A lower bound from overlapping impurity models for a hexagonal bipyramid in the Hubbard model

The eight sites have one orbital each, and the 18 bonds are 1–2–…–7, 1–6, 1–7, 1–8, 2–7, 2–8, 3–7, 3–8, 4–7, 4–8, 5–7, 5–8 and 6–8. The Hamiltonian is H = −t Σ hᵢⱼ + U Σ nᵢ↑nᵢ↓, where hᵢⱼ = Σσ (c†ᵢσ cⱼσ + h.c.) hops along a bond. Here t = 1 and U = 2, so energies are in units of t.

We bound E₀, the lowest energy of this finite lattice model with six electrons, by writing H as small impurity models plus free electrons.

Bounds are rounded outwards (lower ones down, upper ones up). Gaps and their percentages come from the printed numbers.

The one-electron levels are −4.606, −1 (twice), 0, 1 (twice), 2 and 2.606, so six free electrons close a shell below a gap of 1.000. The best determinant found gives −10.775 and a Lanczos vector of spin 0 over 3136 determinants gives E₀ ≤ −11.105. The difference, 0.330, serves as the correlation energy.

Let P be the spin-summed density matrix of free electrons at a temperature τ. For τ = 0.1, the best of seven tried for single sites, the chemical potential is −0.47 and the occupations, each rounded from its full value, are over 1.99, 1.99 (×2), 0.02 and under 0.01 (×4). In P, site i is tied to just one other orbital, its bath fᵢ ∝ Σ Pᵢⱼcⱼ over j ≠ i. Since 2n↑n↓ = (n − 1)² + (n − 1), we take from H, for each site, the two-orbital piece (nᵢ − 1)² − vΣσ(c†ᵢσfᵢσ + h.c.) + a(nᵢ − 1) + b(Σσ f†ᵢσfᵢσ − 1), with fᵢ normalized. What remains has no interaction, and the lowest energies of all the parts add up to a lower bound, although the fᵢ overlap. A piece's lowest energy is taken over all electron numbers. Below, fᵢ is row i of 100P, rounded and without its smallest entries, for the first of the equivalent sites; v, a and b are tuned; and the slack is the piece's mean in the symmetry-averaged trial state less its bound.

sites | fᵢ ∝ | v | a | b | energy ≥ | slack
1, 2, 3, 4, 5, 6 | 54c₂ + 54c₆ − 45c₄ + 28c₇ + 28c₈ − 12c₃ − 12c₅ | 0.55 | 0.8 | 0.41 | −0.7347 | 0.039
7, 8 | 35c₈ + 28c₁ + 28c₂ + 28c₃ + 28c₄ + 28c₅ + 28c₆ | 0.93 | 0.54 | −1.43 | −2.0103 | 0.035

The 8 pieces add up to at least −8.4288. H's one-body matrix less theirs has eigenvalues e = −1.091 (twice), −1.090, −1.085, −1.081 (twice), −0.091 and 1.129, and the remainder is Σ e(n − 1) over those orbitals, plus (U/2)(6 − 8) = −2. With 6 electrons Σ e(n − 1) is at least −1.063, so E₀ ≥ −2 − 1.063 − 8.4288 = −11.4918. The 8 pieces' slacks add up to 0.304, which is 79% of the 0.3868 between this and the upper bound. The pieces take so much hopping that the gap at the Fermi level shrinks from 1.000 to almost nothing in the remainder.

With P unrounded, τ sets how far the baths reach. A piece can also be a bond with its baths (orthogonalized to it and each other), any one-body terms and tuned shares of U. Each bound is found and verified in about 0.07 s for sites and 0.2 s for bonds, and gaps are shares of the correlation energy.

τ | neighbours' share of Σ Pᵢⱼ², i ≠ j | E₀ ≥ from 8 sites | gap | E₀ ≥ from 18 bonds | gap
0.1 | 77% | −11.444 | 103% | −11.323 | 66%
0.2 | 80% | −11.524 | 127% | −11.420 | 95%
0.3 | 84% | −11.557 | 137% | −11.472 | 111%
0.5 | 90% | −11.664 | 169% | −11.447 | 104%
0.7 | 94% | −11.895 | 239% | −11.414 | 94%
1 | 98% | −12.153 | 318% | −11.381 | 84%
2 | 99.8% | −12.214 | 336% | −11.419 | 95%

At τ = 0.1, the 42 connected triples with their baths (up to six orbitals, 22 s) give E₀ ≥ −11.187, a gap of 25%. Without baths, the bounds and gaps are −13.212 (638%) for sites, −12.835 (524%) for bonds, −12.045 (285%) for triples and −11.679 (174%) for connected sets of four. At best, −11.187 ≤ E₀ ≤ −11.105. At other U, the best of those temperatures give:

U | best determinant | E₀ ≤ | τ | E₀ ≥ from sites | gap | τ | E₀ ≥ from bonds | gap
0.5 | −12.5993 | −12.6201 | 0.1 | −12.6446 | 118% | 0.1 | −12.6361 | 77%
1 | −11.989 | −12.072 | 0.1 | −12.165 | 112% | 0.1 | −12.131 | 71%
4 | −8.700 | −9.646 | 0.1 | −10.699 | 111% | 0.1 | −10.424 | 82%
8 | −6.785 | −8.175 | 0.1 | −10.296 | 153% | 2 | −9.678 | 108%